Ground-state bootstrap of three planar rotors with nematic coupling

The angles φⱼ have period 2π, and nⱼ = −i ∂/∂φⱼ has no cut-off. H = n₁² + n₂² + n₃² + V, with
  V = −2 cos 2φ₁ − 2 cos 2φ₂ − 2 cos 2φ₃ − 0.5 cos(2φ₁ − 2φ₃) − 0.5 cos(2φ₁ − 2φ₂) − 0.5 cos(2φ₂ − 2φ₃).
Bound the ground energy E₀ on both sides.

Bounds are rounded outwards (lower ones down, upper ones up). Gaps and growth factors come from the printed numbers, and keep two significant digits.

The ground state is invariant under φ₃ → φ₃ + π, φ₂ → φ₂ + π, φ₁ → φ₁ + π, (φ₁, φ₂, φ₃) → (−φ₁, −φ₂, −φ₃), (φ₂, φ₃) → (φ₃, φ₂) and (φ₁, φ₂) → (φ₂, φ₁). For an angle θ, write i[H, θ] = 2κm with [θ, m] = i, and V′ = i[m, V]. The stationarity of m sin tθ is the recursion 2κt⟨m cos tθ m⟩ = ⟨V′ sin tθ⟩ − ½κt³⟨cos tθ⟩. For instance, at t = 1:
  θ = 2φ₁: κ = 4, m = 0.5n₁, V′ = 2 sin 2φ₁ + 0.5 sin(2φ₁ − 2φ₃) + 0.5 sin(2φ₁ − 2φ₂)
    ⟨m cos θ m⟩ = (4 − 8⟨cos 2φ₁⟩ + ⟨cos 2φ₂⟩ + ⟨cos 2φ₃⟩ − 4⟨cos 4φ₁⟩ − ⟨cos(4φ₁ − 2φ₃)⟩ − ⟨cos(4φ₁ − 2φ₂)⟩)/32
  θ = 2φ₁ − 2φ₃: κ = 8, m = 0.25n₁ − 0.25n₃, V′ = sin 2φ₁ − sin 2φ₃ + 0.5 sin(2φ₁ − 2φ₃) + 0.25 sin(2φ₁ − 2φ₂) + 0.25 sin(2φ₂ − 2φ₃)
    ⟨m cos θ m⟩ = (2 + 4⟨cos 2φ₁⟩ + 4⟨cos 2φ₃⟩ − 32⟨cos(2φ₁ − 2φ₃)⟩ + ⟨cos(2φ₁ − 2φ₂)⟩ + ⟨cos(2φ₂ − 2φ₃)⟩ − 4⟨cos(4φ₁ − 2φ₃)⟩ − 4⟨cos(2φ₁ − 4φ₃)⟩ − 2⟨cos(4φ₁ − 4φ₃)⟩ − ⟨cos(4φ₁ − 2φ₂ − 2φ₃)⟩ − ⟨cos(2φ₁ + 2φ₂ − 4φ₃)⟩)/128

For a real periodic F, H is the local energy ε = (H exp F)/exp F plus a positive form in the operators ∂ⱼ − ∂ⱼF. Take
  F = 0.37 cos 2φ₁ + 0.37 cos 2φ₂ + 0.37 cos 2φ₃ + 0.04 cos(2φ₁ − 2φ₃) + 0.04 cos(2φ₁ − 2φ₂) + 0.04 cos(2φ₂ − 2φ₃)
  ∂₁F = −0.74 sin 2φ₁ − 0.08 sin(2φ₁ − 2φ₃) − 0.08 sin(2φ₁ − 2φ₂)
  ∂₂F = −0.74 sin 2φ₂ + 0.08 sin(2φ₁ − 2φ₂) − 0.08 sin(2φ₂ − 2φ₃)
  ∂₃F = −0.74 sin 2φ₃ + 0.08 sin(2φ₁ − 2φ₃) + 0.08 sin(2φ₂ − 2φ₃)
  ε = −0.8406 − 0.6384 cos 2φ₁ − 0.6384 cos 2φ₂ − 0.6384 cos 2φ₃ + 0.2738 cos 4φ₁ − 0.1864 cos(2φ₁ − 2φ₃) − 0.1864 cos(2φ₁ − 2φ₂) + 0.2738 cos 4φ₂ − 0.1864 cos(2φ₂ − 2φ₃) + 0.2738 cos 4φ₃ + 0.0592 cos(4φ₁ − 2φ₃) + 0.0592 cos(4φ₁ − 2φ₂) + 0.0592 cos(2φ₁ − 4φ₃) + 0.0592 cos(2φ₁ − 4φ₂) + 0.0592 cos(4φ₂ − 2φ₃) + 0.0592 cos(2φ₂ − 4φ₃) + 0.0064 cos(4φ₁ − 4φ₃) + 0.0064 cos(4φ₁ − 2φ₂ − 2φ₃) + 0.0064 cos(4φ₁ − 4φ₂) + 0.0064 cos(2φ₁ + 2φ₂ − 4φ₃) + 0.0064 cos(2φ₁ − 4φ₂ + 2φ₃) + 0.0064 cos(4φ₂ − 4φ₃)
A sum of squares proves ε ≥ −2.56, so E₀ ≥ −2.56.

At level L, an operator O combines products of up to L of V's exponentials, and of up to L − 1 with one nⱼ. Every state has ⟨O†O⟩ ≥ 0, and the ground state is stationary and has ⟨O†[H, O]⟩ ≥ 0 too. The least and greatest ⟨H⟩ that they allow bound E₀, by exactly checked semidefinite duals. The gap is from the lower bound to the best trial energy, relative to the energy gained from V, −E₀ ≈ 1.69.

L | operators | lower, from ⟨O†O⟩ alone | lower | upper | gap | seconds
1 | 16 | −2.50 | −2.07 | none | 0.22 | 0.2
2 | 94 | −1.755 | −1.69475 | −0.07 | 5.6×10⁻⁴ | 3

Trial states give E₀ ≤ −1.669 (a product state) and E₀ ≤ −1.69380 (all |nⱼ| ≤ 9). The bootstrap's upper bound can't pass about −1.34, the ground energy with n shifted by (0.5, 0.5, 0.5), whose commutators are the same. With constraints left out at level 2:

restriction | lower | distance from the best trial energy grows by
only multiples of one term's angle | −1.6987 | ×5.2
⟨O†[H, O]⟩ ≥ 0 only at level 1, stationarity kept | −1.746 | ×55
no product of two exponentials | −1.780 | ×91
no new operator uses 2φ₁, 2φ₂ or 2φ₃ | −1.90 | ×220
no new operator uses 2φ₁ − 2φ₃, 2φ₁ − 2φ₂ or 2φ₂ − 2φ₃ | −1.707 | ×14

The constraints bound other means too. The last two columns are uncertified.

mean of | certified at level 2, with ⟨H⟩ ≤ the trial energy | an optimum of ⟨O†O⟩ ≥ 0 at level 1 | product state
cos(2φ₁ − 2φ₂) | [0.260, 0.272] | 0.37 | 0.23
cos 2φ₁ | [0.476, 0.487] | 0.57 | 0.48
n₁² | [0.518, 0.545] | 0.50 | 0.52
n₁n₂ | [−0.0311, −0.0282] | −0.032 | 0 within 10⁻⁴

Second-order perturbation theory gives −1.547, which is provably too high. The harmonic approximation min V + ½Σω, with min V ≈ −7.5 and ω ≈ 4, 5.29, 5.29, gives −0.21, which is provably too high.